Weighted clusters for a compass-type model on the frustrated bilayer honeycomb lattice, K = (1, 1, 1)

Spins 1/2 with Pauli matrices σ = (X, Y, Z) sit on the infinite frustrated bilayer honeycomb lattice. Its 2D cell has four sites (A1 to A4), and A3(−1,0) is A3 shifted by (−1,0) cells. Each cell's 14 bonds form three symmetry classes:
class 1, K₁ = 1: x-bonds A1–A3, A1–A3(−1,0), A1–A3(0,−1), A2–A4, A2–A4(1,0), A2–A4(0,1) (in a layer, making separate nets)
class 2, K₂ = 1: y-bonds A1–A4, A2–A3 (rungs, making dimers)
class 3, K₃ = 1: y-bonds A1–A2, A1–A2(−1,0), A1–A2(0,−1), A3–A4, A3–A4(1,0), A3–A4(0,1) (diagonals between the layers, making separate nets)
H = Σ K σᵞᵢσᵞⱼ counts each bond once. Here γ is the bond's own axis. Bound the ground-state energy per site, e.

Bounds are rounded outwards (lower ones down, upper ones up). Gaps and percentages come from the printed numbers.

Let k₁, k₂, k₃ be the means of ⟨σᵞσᵞ⟩ over each class. Then e = 1.5 k₁ + 0.5 k₂ + 1.5 k₃. A site's half of its bonds splits by axis into anticommuting sums, with norms (1.5, 2) at A1. Their squares add, so e ≥ −√(1.5² + 2²) ≥ −2.5000.

Any state bounds e from above. These repeat a unit along the given cell vectors, perhaps with commuting or disjoint gates on top, so that interval arithmetic can evaluate them on the infinite lattice.
optimized unit | repeated by | e ≤
four unentangled spins | (1,0) (0,1) | −2 + 10⁻⁶
four spins with 14 commuting gates exp(−iθSᶻSᶻ), one a bond, in local axes | (1,0) (0,1) | −2.0923
one 16-site cluster | (2,0) (0,2) | −2.0637
one 12-site cluster joined by three 4-site gates | (1,1) (1,−2) | −2.0945

For Anderson's cluster bound, spread one cell's total couplings, 6 for k₁, 2 for k₂ and 6 for k₃, over the matching terms in a cluster, to make an operator W. Averaged over its symmetry copies, ⟨W⟩ = 4e in the ground state, so e ≥ λ/4 for its lowest eigenvalue λ. The weights can be tuned, and other terms added with weights that cancel over equivalent places, since neither changes that average. These are six of 45 clusters tried with tuned weights, each the best trade-off of bound and simplicity in its size range, except IV, picked as a weaker contrast:
I, A1 with four of its seven neighbours: A1, A4, A3(−1,0), A3(0,−1), A2
II, A1 with six of its seven neighbours: A1, A3, A4, A3(−1,0), A3(0,−1), A2(−1,0), A2(0,−1)
III, a class-2 bond with its six neighbours: A1, A4, A2, A3, A2(−1,0), A2(0,−1), A3(−1,0), A3(0,−1)
IV, a class-1 bond with eight of its ten neighbours: A1, A3, A1(1,0), A1(0,1), A3(−1,0), A3(0,−1), A2(−1,0), A2(0,−1), A4(1,0), A4(0,1)
V, a class-2 bond with five of its six neighbours and four further sites: A1, A4, A2, A2(−1,0), A2(0,−1), A3(−1,0), A3(0,−1), A1(1,−1), A1(−1,1), A1(−1,0), A1(0,−1)
VI, a class-2 bond with its six neighbours and four further sites: A1, A4, A2, A3, A2(−1,0), A2(0,−1), A3(−1,0), A3(0,−1), A1(1,−1), A1(−1,1), A1(−1,0), A1(0,−1)

The table has certified lower bounds on e, with the number of free weights in brackets. The gap is from a row's best bound to the best trial state's energy, relative to that energy's magnitude, 2.0945.
cluster | sites | bonds by class | equal weights | tuned weights | added pair terms | added four-site terms | gap | seconds
I | 5 | 3+1+3 | −2.2762 | −2.2744 (2) | −2.2143 (6) | −2.2099 (12) | 5.5% | <0.1
II | 7 | 5+3+5 | −2.1937 | −2.1671 (5) | −2.1523 (24) | not run | 2.8% | 0.3
III | 8 | 6+4+6 | −2.1710 | −2.1475 (1) | −2.1475 (3) | −2.1471 (6) | 2.5% | 0.5
IV | 10 | 5+4+4 | −2.2838 | −2.2719 (1) | −2.1351 (18) | not run | 1.9% | 0.7
V | 11 | 9+3+9 | −2.1978 | −2.1291 (9) | −2.1098 (60) | not run | 0.73% | 21
VI | 12 | 10+4+10 | −2.1910 | −2.1214 (12) | −2.1007 (81) | not run | 0.30% | 41
On VI, tuned weights close 72% of the gap from −2.1910 and added pair terms 21%.

Number the sites of VI from 1 to 12. Each row's terms share its weight evenly.
for | terms | equal weight | mean in a ground state of that W | tuned weight
k₁ | 1–4 | 0.6 | −0.210 | 0.5
k₁ | 1–7, 1–8 | 1.2 | −0.224 | 1.6
k₁ | 2–3 | 0.6 | −0.214 | 0.8
k₁ | 2–5, 2–6 | 1.2 | −0.167 | 1.9
k₁ | 7–10, 8–9 | 1.2 | −0.391 | 0.6
k₁ | 7–11, 8–12 | 1.2 | −0.391 | 0.6
k₂ | 1–2 | 0.5 | −0.894 | 2
k₂ | 3–4 | 0.5 | −0.952 | −0.3
k₂ | 5–7, 6–8 | 1 | −0.834 | 0.3
k₃ | 1–3 | 0.6 | −0.915 | 0.7
k₃ | 1–5, 1–6 | 1.2 | −0.920 | 0.7
k₃ | 2–4 | 0.6 | −0.927 | 0.6
k₃ | 2–7, 2–8 | 1.2 | −0.808 | 3.6
k₃ | 5–10, 6–9 | 1.2 | −0.902 | 0.2
k₃ | 5–11, 6–12 | 1.2 | −0.902 | 0.2
Equal weights let k₁ be −0.391 on 7–10 but −0.167 on the equivalent 2–5. Tuning gives these two terms the weights 0.30 and 0.95, and both means become −0.203 in a mixture of the tuned W's lowest states. With these rounded weights, interval Cholesky factorization proves W ≥ −8.4880, so e ≥ −2.1220. The table's −2.1214 comes from a separate certificate, with the weights tuned to seven decimals.

That optimum still tells apart operators that the lattice makes equivalent. Added terms equalize the set below, the best of up to four tried, using seven of the 69 further free weights.
added terms | mean beforehand | weight
Z₁Z₉, Z₁Z₁₀ | −0.015 | 0.29
Z₁Z₁₁, Z₁Z₁₂ | −0.015 | 0.28
Z₃Z₅, Z₃Z₆ | −0.132 | −0.27
Z₄Z₇, Z₄Z₈ | −0.045 | −0.1
Z₅Z₆ | −0.101 | −0.13
Z₇Z₈ | −0.028 | −0.02
Z₁₀Z₁₁, Z₉Z₁₂ | −0.195 | −0.04
Z₁₁Z₁₂ | −0.060 | −0.01
The 15 earlier weights are now 0.64, 1.59, 0.96, 2.03, 0.39, 0.39, 2.72, −0.51, −0.21, 0.8, 0.9, 0.84, 3.29, 0.09, 0.08. With this rounding, W ≥ −8.4456, so e ≥ −2.1114, a gain of 0.0106. The table's −2.1007 comes from a separate certificate, with all 81 free weights tuned to seven decimals.

The best lower bound is the table's entry for VI with added pair terms, whose certificate isn't printed. So −2.1007 ≤ e ≤ −2.0945, which is 0.0945 to 0.1007 below the unentangled state's −2. Diagonalizing 16 sites with periods (2,−2) (1,1) gives an uncertified −2.1024, which the lower bound rules out for the infinite lattice.
uncertified mean | optimum of cluster VI | best trial state | difference × coefficient in e
k₁ | −0.1511 | −0.1272 | 0.0359
k₂ | −0.9375 | −0.9523 | −0.0074
k₃ | −0.9368 | −0.9517 | −0.0224
The last column adds up to 0.0061, which differs from cluster VI's gap of 0.0062 owing to rounding.

Retuning cluster V, without added terms, at other values of K₃ gives these bounds, beside its uncertified means:
K₃ | e ≥ | k₁ | k₂ | k₃
0.25 | −1.5587 | −0.95 | −0.20 | −0.09
0.5 | −1.6220 | −0.83 | −0.34 | −0.28
0.75 | −1.8142 | −0.40 | −0.75 | −0.74
1.25 | −2.4757 | −0.16 | −0.94 | −0.94
1.5 | −2.8332 | −0.13 | −0.96 | −0.96
2 | −3.5621 | −0.09 | −0.98 | −0.98
Used as a trial state at another K₃, the original ground state has energy e + (1.5 k₃)(K₃ − 1), which can't be below that row's bound. Since e ≤ −2.0945, K₃ = 2 gives k₃ ≥ (−3.5621 + 2.0945)/1.5 ≥ −0.979 and K₃ = 0.75 gives k₃ ≤ (−1.8142 + 2.0945)/(−0.375) ≤ −0.747.